Power iteration with two-sided bounds for the five-state quantum Potts model on a star with three arms

The bonds ⟨ij⟩ are 1–2, 1–3, 1–4. Each site has one of five colours. A bond with equal colours has energy J, and each change of one site's colour has amplitude −h. Enclose the lowest eigenvalue E₀ for
  (a) J = −6; h = 1 on site 1 and 2 elsewhere
  (b) J = −1; h = 2 on site 1 and 3 elsewhere

Bounds are rounded outwards (lower ones down, upper ones up). Percentages come from the rounded numbers as printed.

(a) No off-diagonal element is positive, so by Perron–Frobenius some ground state is nonnegative and has every symmetry. Up to the site permutations (2 3 4) and (2 3), and renaming the colours, the amplitudes (with their weights) are ψ₁ on AAAA (5), ψ₂ on AAAB (60), ψ₃ on AABB (60), ψ₄ on AABC (180), ψ₅ on ABBB (20), ψ₆ on ABBC (180), ψ₇ on ABCD (120). The weight w counts the configurations that share an amplitude. H is symmetric for the squared norm Σ wψ², and ⟨H⟩ = Σ wψ(Hψ)/Σ wψ². On the amplitudes, H acts as
  (Hψ)₁ = −18ψ₁ − 24ψ₂ − 4ψ₅
  (Hψ)₂ = −2ψ₁ − 18ψ₂ − 5ψ₃ − 12ψ₄ − 3ψ₆
  (Hψ)₃ = −5ψ₂ − 6ψ₃ − 12ψ₄ − 2ψ₅ − 9ψ₆
  (Hψ)₄ = −4ψ₂ − 4ψ₃ − 16ψ₄ − 4ψ₆ − 6ψ₇
  (Hψ)₅ = −ψ₁ − 6ψ₃ − 3ψ₅ − 18ψ₆
  (Hψ)₆ = −ψ₂ − 3ψ₃ − 4ψ₄ − 2ψ₅ − 10ψ₆ − 8ψ₇
  (Hψ)₇ = −9ψ₄ − 12ψ₆ − 7ψ₇

For any positive ψ, E₀ lies between the least and the greatest ratio Hψ/ψ (Collatz–Wielandt), taken entry by entry. A well-chosen constant minus H amplifies the ground state, at least for the first few steps. Apply −16 − H repeatedly, removing common factors. Each row gives valid bounds, rounded outwards, with the first entry that sets each, and the best are kept:
ψ | Hψ | least ratio | greatest ratio
(1, 1, 1, 1, 1, 1, 1) | (−46, −40, −34, −34, −28, −28, −28) | −46.0000 (ψ₁) | −28.0000 (ψ₅)
(5, 4, 3, 3, 2, 2, 2) | (−194, −139, −96, −96, −65, −65, −65) | −38.8000 (ψ₁) | −32.0000 (ψ₃)
(38, 25, 16, 16, 11, 11, 11) | (−1328, −831, −534, −530, −365, −357, −353) | −34.9474 (ψ₁) | −32.0909 (ψ₇)
(720, 431, 278, 274, 189, 181, 177) | (−24060, −14419, −9118, −9006, −6213, −5965, −5877) | −33.4548 (ψ₂) | −32.7985 (ψ₃)
The last ψ has ⟨H⟩ = −1398407820/42259260 ≤ −33.0911.

Hence −33.4548 ≤ E₀ ≤ −33.0911, a gap of 2.4% of the trial energy's depth below the best unsymmetrized configuration (at −18). Numerically (uncertified) E₀ ≈ −33.0957, so the lower bound has 99% of the slack.

(b) Now
  (Hψ)₁ = −3ψ₁ − 36ψ₂ − 8ψ₅
  (Hψ)₂ = −3ψ₁ − 11ψ₂ − 8ψ₃ − 18ψ₄ − 6ψ₆
  (Hψ)₃ = −8ψ₂ − ψ₃ − 18ψ₄ − 3ψ₅ − 15ψ₆
  (Hψ)₄ = −6ψ₂ − 6ψ₃ − 17ψ₄ − 6ψ₆ − 10ψ₇
  (Hψ)₅ = −2ψ₁ − 9ψ₃ − 6ψ₅ − 27ψ₆
  (Hψ)₆ = −2ψ₂ − 5ψ₃ − 6ψ₄ − 3ψ₅ − 16ψ₆ − 12ψ₇
  (Hψ)₇ = −15ψ₄ − 18ψ₆ − 11ψ₇

Apply −17 − H repeatedly:
ψ | Hψ | least ratio | greatest ratio
(1, 1, 1, 1, 1, 1, 1) | (−47, −46, −45, −45, −44, −44, −44) | −47.0000 (ψ₁) | −44.0000 (ψ₅)
(30, 29, 28, 28, 27, 27, 27) | (−1350, −1299, −1250, −1250, −1203, −1203, −1203) | −45.0000 (ψ₁) | −44.5555 (ψ₅)
(420, 403, 387, 387, 372, 372, 372) | (−18744, −17987, −17273, −17271, −16599, −16595, −16593) | −44.6331 (ψ₃) | −44.6048 (ψ₇)
The last ψ has ⟨H⟩ = −4053874260/90853980 ≤ −44.6196.

Hence −44.6331 ≤ E₀ ≤ −44.6196, a gap of 0.032% of the trial energy's depth below the best unsymmetrized configuration (at −3). Numerically E₀ ≈ −44.6197, so the lower bound has over 99% of the slack.